Frustrating spins 5/2 on a pair of edge-sharing tetrahedra

All 6 sites have spin s = 5/2. H = Σ J Sᵢ·Sⱼ over 11 bonds:
J = 2 on 2–3, 2–4, 2–5, 2–6
J = 1 on 1–3, 1–4, 1–5, 1–6
J = x on 1–2, 3–4, 5–6
As x rises from 0, bound the first point x* at which the ground state's total spin changes.

Bounds are rounded outwards (lower ones down, upper ones up), and the intercepts and slopes of the states' lines are rounded up. Percentages come from the printed bounds.

Write H = A + xB. For x ≤ 0, Lieb–Mattis applies to the sublattices {1,2} and {3,4,5,6}, of spins 2×5/2 = 5 and 4×5/2 = 10, so S = 5. Let E be the lowest energy with S = 5, and F that of the other 15 sectors. Certified diagonalization (0.5 s) gives, at x = 0:
S | multiplets | energy ≥ | slope ⟨B⟩ ≤
1 | 315 | −52.501 | 0.751
2 | 475 | −60.001 | 4.751
3 | 575 | −67.501 | 8.751
4 | 609 | −75.001 | 13.751
5 | 581 | −82.501 | 18.751
6 | 505 | −75.279 | 17.946
7 | 405 | −66.776 | 16.940
8 | 300 | −56.932 | 15.675
The 8 sectors left out have energy ≥ −45.640.

Split B into solvable pieces:
  S₁·S₂ ≥ −(5/2)×(5/2 + 1) = −8.75
  S₃·S₄ ≥ −(5/2)×(5/2 + 1) = −8.75; likewise S₅·S₆
So B ≥ −8.75 − 2×8.75 = −26.25. By Weyl, F ≥ −75.279 − 26.25x while E's state at x = 0 gives E ≤ −82.499 + 18.751x, so x* ≥ 7.22/45.001 ≥ 0.160.

E and F are concave, so they lie above their chords and below their states' lines ⟨A⟩ + x⟨B⟩. The spin holds while one of E's lines is under F's chords, and has changed once one of F's lines is under E's chords. A coarse scan first finds the spin changed at x = 2, so start there.
x = 2: E ≥ −47.001 with line −15.833 − 15.583x, and F ≥ −53.501 (S = 2) with line −7.222 − 23.138x.
  −82.499 + 18.751x minus F's chord is −7.22 at 0 and 8.504 at 2, so x* ≥ 2×7.22/15.724 ≥ 0.91.
  −7.222 − 23.138x minus E's chord is 75.279 at 0 and −6.497 at 2, so x* ≤ 2×75.279/81.776 ≤ 1.85.
x = 1.5: E ≥ −54.376 with line −82.499 + 18.751x, and F ≥ −54.376 (S = 3) with line −67.499 + 8.751x.
  −82.499 + 18.751x minus F's chord is −7.22 at 0 and 0.0035 at 1.5, so x* ≥ 1.5×7.22/7.2235 ≥ 1.4992.
  −67.499 + 8.751x minus E's chord is 0.0035 at 1.5 and −2.996 at 2, so x* ≤ 1.5 + 0.5×0.0035/2.9995 ≤ 1.5006.

So 1.4992 ≤ x* ≤ 1.5006. The width is 0.093% of the lower end, and Weyl's bound reached 11% of that end. To first order in x, S = 3 would cross at (−67.501 + 82.501)/(18.751 − 8.751) ≈ 1.50. Classical spins start to cant near 1.50. Further diagonalization finds a ground state with S = 3 at x = 1.51; S = 2 at x = 2; S = 0 at x = 3, 5 and 10.